An electron in a plane with charges 4 and −3 at a separation of 0.5: a lower bound from the local energy, built term by term

An electron moves in the xz plane around two fixed point charges on the z axis: A, of charge 4, at z = −0.25, and B, of charge −3, at z = 0.25. Its distances are a from A and b from B. E is the ground-state energy. In atomic units, without the constant Coulomb energy between A and B,
  H = −∇²/2 + V, with V = 3/b − 4/a.
A large variational calculation gives E ≈ −25.8969 (computed), and the continuum starts at 0. The task is to prove a lower bound without a basis set.

The configurations are |a − b| ≤ 0.5 ≤ a + b. Let c = (a² + b² − 0.25)/(2ab), the cosine of the angle between the directions to A and B. The lowest state is unique and has no nodes, so it is a function of a and b. With Δ = ∇²,
  |∇a|² = 1, |∇b|² = 1, ∇a·∇b = c, Δa = 1/a, Δb = 1/b.

The local energy of φ = exp(−S) is
  W = Hφ/φ = V + ΔS/2 − |∇S|²/2.
For any state ψ of this form, integration by parts gives ⟨ψ|H − W|ψ⟩ = ∫|∇ψ − ψ∇φ/φ|²/2 ≥ 0, so E ≥ inf W (Barta's inequality). Here S must be finite inside the region. It may have cusps, but no kink across a line, which would add a delta function to W. W is concave in the coefficients of S, so optimizing them is a convex problem with one constraint for each configuration, and only a few constraints are active. Adding a multiple of f to S changes W at the rate Δf/2 − ∇S·∇f. It can raise the best bound by at most its coefficient times the sum of these rates, weighted by the active constraints' Lagrange multipliers. Limits are for ε → 0⁺. Where W diverges, the constraint is that its leading coefficient is not negative, and the rates are those of that coefficient. The rates use the printed coefficients. Multipliers and optimized values are only computed. The multipliers add up to 1, apart from those where W diverges, and negligible ones are left out. “Proved” means that W ≥ the bound, with its denominators cleared, was verified rigorously for all configurations by Bernstein subdivision. Proved bounds are rounded down, and the gaps and their percentages come from the bounds and E as printed.

Start with S = αa + βb, for which
  W = (α − 8)/(2a) + (β + 6)/(2b) − α²/2 − β²/2 − αβc.
With β = −0.4 and α = 8.03, E ≥ −29.2 is proved, which leaves a gap of 3.3 to the computed E.
At the optimum, the active constraints are:
  (1) a = 1/ε, b = 1/ε + 0.5 (far away, on the axis, on the side of A): W → −α²/2 − αβ − β²/2, multiplier 0.55
  (2) a = 0.028, b = 0.472 (between A and B, on the side of A): W = −α²/2 + αβ − β²/2 + 125α/7 + 125β/118 − 56375/413, multiplier 0.45
Constraint (2) lies on a = 0.25 + 0.5ℓ, b = 0.25 − 0.5ℓ for some ℓ, where
  W = −(α − β)²/2 + 2(α − 8)/(1 + 2ℓ) + 2(β + 6)/(1 − 2ℓ).

Each new term comes from a scan of simple ones, with constants sized from the variational wave function. Every candidate in turn is added, with all the coefficients roughly optimized, and one is picked by how much of the gap it closes, with a penalty for a long Δf. The other candidates shown are sampled afterwards, favouring those that gain, but leaving out any that beat it or nearly tie. Pairs of the candidates shown are tried too, though some may be skipped. A pair is kept only if it looks clearly better than those tried that include the term picked and have no tiny coefficient. The search also tries dropping a term that it added earlier, or changing any constant in it. These tries are reported only when they are adopted.

Round 1. About 50 candidates are tried for a term γf, including these:
  f = ab/(2 + a + b), Δf = a/(b(2 + a + b)) + b/(a(2 + a + b)) + 2c/(2 + a + b) − a(3 + 2c)/(2 + a + b)² − b(3 + 2c)/(2 + a + b)² + 4ab(1 + c)/(2 + a + b)³.
  f = a²/(0.05 + a²), Δf = −80(20a² − 1)/(1 + 20a²)³.
  f = a/(0.5 + b), Δf = 1/(a(0.5 + b)) − a/(b(0.5 + b)²) − 2c/(0.5 + b)² + 2a/(0.5 + b)³.
  f = ln(0.1 + b²), Δf = 40/(1 + 10b²)².
  f = ln(0.8 + a − b), Δf = 1/(a(0.8 + a − b)) − 1/(b(0.8 + a − b)) + 2(c − 1)/(0.8 + a − b)².
With all the coefficients optimized again:
  f | rates at (1), (2) | weighted sum | best γ | bound
  ab/(2 + a + b) | −3.8, 1.4 | −1.5 | −2.2 | −26.2
  a²/(0.05 + a²) | 0, 28 | 13 | 0.038 | −28.7
  a/(0.5 + b) | 0, 11 | 5.0 | 0.65 | −26.1
  ln(0.1 + b²) | 0, 27 | 12 | 0.36 | −26.8
  ln(0.8 + a − b) | 0, −16 | −7.2 | −0.045 | −28.9
Keep a/(0.5 + b), so that S = αa + βb + γa/(0.5 + b).
With γ = 0.65, β = −0.13 and α = 7.355, E ≥ −26.11 is proved, which leaves a gap of 0.21.
At the optimum, the active constraints are:
  (1) a = 0.062, b = 0.505 (on the side of A): multiplier 0.99
  (2) a = 1/ε + 0.5, b = 1/ε (far away, on the axis, on the side of B): W → −α²/2 − αβ − β²/2, multiplier 0.01

Round 2. About 45 candidates are tried for a term δf, including these:
  f = a/(0.2 + b), Δf = 1/(a(0.2 + b)) − a/(b(0.2 + b)²) − 2c/(0.2 + b)² + 2a/(0.2 + b)³.
  f = ab/(0.5 + a + b), Δf = −(1 − 8a² + 8ab − 8b² − 8a³ − 8b³)/(2ab(1 + 2a + 2b)²).
  f = (a − b)⁴, Δf = 4(a − b)³/a − 4(a − b)³/b + 24(1 − c)(a − b)².
  f = a/(a + b), Δf = −(a − b)/(4ab(a + b)³).
  f = a²/(0.05 + a²).
  f = ln(0.2 + a + b), Δf = 1/(a(0.2 + a + b)) + 1/(b(0.2 + a + b)) − 2(1 + c)/(0.2 + a + b)².
With all the coefficients optimized again:
  f | rates at (1), (2) | weighted sum | best δ | bound
  a/(0.2 + b) | 0.012, 0 | 0.012 | no gain (meaning under about 1% of what is left to gain)
  ab/(0.5 + a + b) | −0.34, −3.6 | −0.37 | −0.21 | −26.043
  (a − b)⁴ | 2.0, 0 | 2.0 | 0.047 | −26.029
  a/(a + b) | −2.6, 0 | −2.6 | −0.025 | −26.059
  a²/(0.05 + a²) | 13, 0 | 13 | 0.0030 | −26.075
  ln(0.2 + a + b) | −1.8, 0 | −1.8 | −0.083 | −25.972
Keep ln(0.2 + a + b), so that S = αa + βb + γa/(0.5 + b) + δ ln(0.2 + a + b).
With δ = −0.083, γ = 0.9, β = −0.0235 and α = 7.219, E ≥ −25.975 is proved, which leaves a gap of 0.078.
At the optimum, the active constraints are:
  (1) a = 0.098, b = 0.579 (on the side of A): multiplier 0.63
  (2) a = 0.093, b = 0.407 (between A and B, on the side of A): multiplier 0.37
  (3) a = ε, b = 0.5 + ε (at A): εW → α/2 + γ/2 + 5δ/7 − 4, multiplier 5.6

Round 3. About 40 candidates are tried for a term ηf, including these:
  f = a²/(0.01 + a²), Δf = 4/(0.01 + a²) − 12a²/(0.01 + a²)² + 8a⁴/(0.01 + a²)³.
  f = ln(0.01 + a²), Δf = 4/(0.01 + a²) − 4a²/(0.01 + a²)².
  f = ln(0.5 + (a − b)²), Δf = (1 − 10a² + 20ab − 10b²)/(ab(1 + 2a² − 4ab + 2b²)²).
  f = (a − b)⁶, Δf = 6(a − b)⁵/a − 6(a − b)⁵/b + 60(1 − c)(a − b)⁴.
With all the coefficients optimized again:
  f | rates at (1), (2), (3) | weighted sum | best η | bound
  a²/(0.01 + a²) | −39, −40, 0 | −39 | −0.00045 | −25.962
  ln(0.01 + a²) | −26, −26, 0 | −26 | −0.00039 | −25.967
  ln(0.5 + (a − b)²) | −3.65, 17.6, −0.667 | 0.48 | 0.044 | −25.956
  (a − b)⁶ | −0.18, 0.81, −0.094 | −0.34 | −0.017 | −25.968
Keep ln(0.5 + (a − b)²), so that S = αa + βb + γa/(0.5 + b) + δ ln(0.2 + a + b) + η ln(0.5 + (a − b)²).
With η = 0.04, δ = −0.062, γ = 0.83, β = −0.109 and α = 7.312, E ≥ −25.958 is proved, which leaves a gap of 0.061.

So far, S = 7.312a − 0.109b + 0.83a/(0.5 + b) − 0.062 ln(0.2 + a + b) + 0.04 ln(0.5 + (a − b)²)
gives E ≥ −25.958. The gap is 1.8% of the first one, and 0.24% of the binding energy. Optimized, all the terms give −25.956, and leaving out one that was added earlier would give:
  without a/(0.5 + b): −26.17
  without ln(0.2 + a + b): −25.988

The search went further. Those steps are left out, as each gained little or was not proved, but they did lead to a better bound. The best one proved is E ≥ −25.951, which leaves a gap of 0.054, and comes from
  S = 7.329a − 0.1247b + 0.845a/(0.5 + b) − 0.068 ln(0.2 + a + b) + 0.05 ln(0.5 + (a − b)²) + 0.003 ln(0.05 + (a − b)²).